Ising model on the hyperkagome lattice, with J₁, W₁, W₂ and h

The infinite hyperkagome lattice has sites (1,−1,−1), (2,0,−1), (−1,1,−1), (1,0,0), (0,1,0), (−1,2,0), (−1,−1,1), (0,0,1), (2,2,1), (0,−1,2), (2,1,2), (1,2,2), repeated with periods (4,0,0), (0,4,0) and (0,0,4), with metric R² = x² + y² + z². Each site has a spin σ = ±1, and H = Σ J σᵢσⱼ + Σ W σᵢσⱼσₖ − Σ h σᵢ, counting each pair once, with couplings labelled by symmetry class. W₁ acts on every image of the equilateral triangle (1,0,0), (0,1,0), (0,0,1) (2/3 per site). W₂ acts on every image of the triangle (2,0,−1), (1,0,0), (0,1,0) (2 per site).

class | R² | example | pairs per site
1 | 2 | (1,0,0) to (0,1,0) | 2

Bound the ground-state energy per site, E₀, for (J₁, W₁, W₂, h) = (3, −1, 1, 1), (3, 1, −1, 3) and (−3, 1, 1, 5).

With spatial averages M = ⟨σ⟩, C = ⟨σᵢσⱼ⟩ and T = ⟨σᵢσⱼσₖ⟩, the energy per site is E = 2J₁C₁ + (2/3)W₁T₁ + 2W₂T₂ − hM. An inequality that holds in every state of a small cluster can be averaged over all the cluster's symmetry images. That makes it a linear constraint on these moments in any configuration, periodic or not. Below, a, b, c, … are the values on a cluster's sites, in order, and brackets give the classes of their pairs. Each step adds a constraint that the last optimum violates, and minimizes E again. The steps were picked from a wider search, with the final certificate known.

For (3, −1, 1, 1), E = −M + 6C₁ − (2/3)T₁ + 2T₂. Term by term, E ≥ −29/3 at the moments (M, C₁, T₁, T₂) = (1, −1, 1, −1).
On the pair a (1,0,0), b (0,1,0) [in class 1], L₁ = ⟨(1−a)(1−b)⟩ = 1 − 2M + C₁ ≥ 0. It was −2 at the last optimum; now linear programming gives E ≥ −26/3 at (0, −1, 1, −1).
On the equilateral triangle a (1,0,0), b (0,1,0), c (0,0,1) [all pairs in class 1], ⟨(a+b+c)²⟩ = 3 + 6C₁ ≥ 1, as the sum is odd, so L₂ = 1 + 3C₁ ≥ 0. It was −2; now E ≥ −5 at (1/3, −1/3, 1, −1).
On (1,0,0), (0,1,0), (0,0,1) [all pairs in class 1; abc in T₁], L₃ = ⟨(1−a)(1−b)(1−c)⟩ = 1 − 3M + 3C₁ − T₁ ≥ 0. It was −2; now E ≥ −13/3 at (−1/3, −1/3, 1, −1).
On (2,0,−1), (1,0,0), (0,1,0) [ab in class 1; abc in T₂], ⟨(1−a)(1−b)(1+c) + (1+a)(1+b)(1+c)⟩ = 2 + 2M + 2C₁ + 2T₂, so L₄ = 1 + M + C₁ + T₂ ≥ 0. It was −2/3; now E ≥ −11/3 at (1/3, −1/3, −1, −1).
The certificate is E + 11/3 = L₂ + (2/3)L₃ + L₄ + (1 + T₂), in which no term is negative. From above, a search of periodic cells suggests σ = −1 only at (0,−1,−2), (1,2,−2), (0,3,−2), (1,−1,−1), (3,1,−1), (−1,−2,0), (1,0,0), (1,4,0), (2,−2,1), (0,0,1), (4,0,1), (2,2,1), (−1,3,1), (3,3,1), (0,−1,2), (−2,1,2), (1,2,2), (0,3,2), (1,−1,3), (3,1,3), (2,4,3), (0,1,4), with periods (4,0,4), (4,4,−4), (−4,4,4) (48-site cell). Per cell 64 of 96 pairs are antiparallel, and the moments are (1/12, −1/3, −1/4, −2/3), so −11/3 ≤ E₀ ≤ −13/4. The gap, 1/12 + 1/3 = 5/12, comes from L₄ = 1/12 and 1 + T₂ = 1/3. The search did not close it.
Relative to the ordering energy (a uniformly random configuration’s energy minus this one’s), 13/4, the gap went 197%, 167%, 54%, 33%, 13%, and dropping one constraint widens it to 33% (L₂), 54% (L₃) or 33% (L₄). The simpler choice of σ = −1 only where 2x + 3y − z ≡ 0, 1, 3 mod 8 (24-site cell) has moments (1/3, −1/3, −1, −2/3), so the certificate's nonzero terms are L₄ = 1/3 and 1 + T₂ = 1/3, and it lies 1/3 + 1/3 = 2/3 above the lower bound.

For (3, 1, −1, 3), E = −3M + 6C₁ + (2/3)T₁ − 2T₂. With L₁ to L₄, E ≥ −17/3 at (1/3, −1/3, −1, 1).
On the sites of L₄, ⟨(1−a)(1−b)(1−c) + (1+a)(1+b)(1−c)⟩ = 2 − 2M + 2C₁ − 2T₂, so L₅ = 1 − M + C₁ − T₂ ≥ 0. It was −2/3; now E ≥ −13/3 at (1/3, −1/3, −1, 1/3).
The certificate is E + 13/3 = (1/2)L₁ + (7/6)L₂ + 2L₅ + (2/3)(1 + T₁). Take σ = −1 only where 2x + y ≡ 2, 3 mod 4 (12-site cell). Per cell 16 of 24 pairs are antiparallel, which matches the optimum, so E₀ = −13/3.
Relative to the ordering energy, 13/3, the gap went 31%, 0, and dropping one constraint reopens it to 46% (L₂) or 31% (L₅). Dropping just L₁ costs nothing. For general couplings the multipliers are (2W₂ + h)/2 on L₁, (4J₁ + 2W₂ − h)/6 on L₂, −2W₂ on L₅ and 2W₁/3 on (1 + T₁). Varying h alone, the proof holds for 2 ≤ h ≤ 10.

For (−3, 1, 1, 5), E = −5M − 6C₁ + (2/3)T₁ + 2T₂. With L₁ to L₅, E ≥ −41/3 at (1, 1, −1, −1).
On (2,0,−1), (1,0,0), (0,1,0) [bc in class 1; abc in T₂], ⟨(1−a)(1−b)(1+c) + (1−a)(1+b)(1−c)⟩ = 2 − 2M − 2C₁ + 2T₂, so L₆ = 1 − M − C₁ + T₂ ≥ 0. It was −2; now E ≥ −29/3 at (1, 1, −1, 1).
On (1,0,0), (0,1,0), (0,0,1), add these lines, whose means follow the arrows:
  −(a + b + c) → −3M
  −(ab + ac + bc) → −3C₁
  3abc → 3T₁
Over 2³ states the least sum is −3, so L₇ = 1 − M − C₁ + T₁ ≥ 0. It was −2; now E ≥ −25/3 at (1, 1, 1, 1).
The certificate is E + 25/3 = 2L₆ + (2/3)L₇ + (7/3)(1 − M) + (10/3)(1 − C₁). Take σ = +1 everywhere. Per cell 0 of 24 pairs are antiparallel, which matches the optimum, so E₀ = −25/3.
Relative to the ordering energy, 25/3, the gap went 64%, 16%, 0, and dropping one constraint reopens it to 48% (L₆) or 16% (L₇). For general couplings the multipliers are 2W₂ on L₆, 2W₁/3 on L₇, (3h − 2W₁ − 6W₂)/3 on (1 − M) and (−6J₁ − 2W₁ − 6W₂)/3 on (1 − C₁). Varying W₂ alone, the proof holds for 0 ≤ W₂ ≤ 13/6.

The searches whose results were kept took 0.4 s.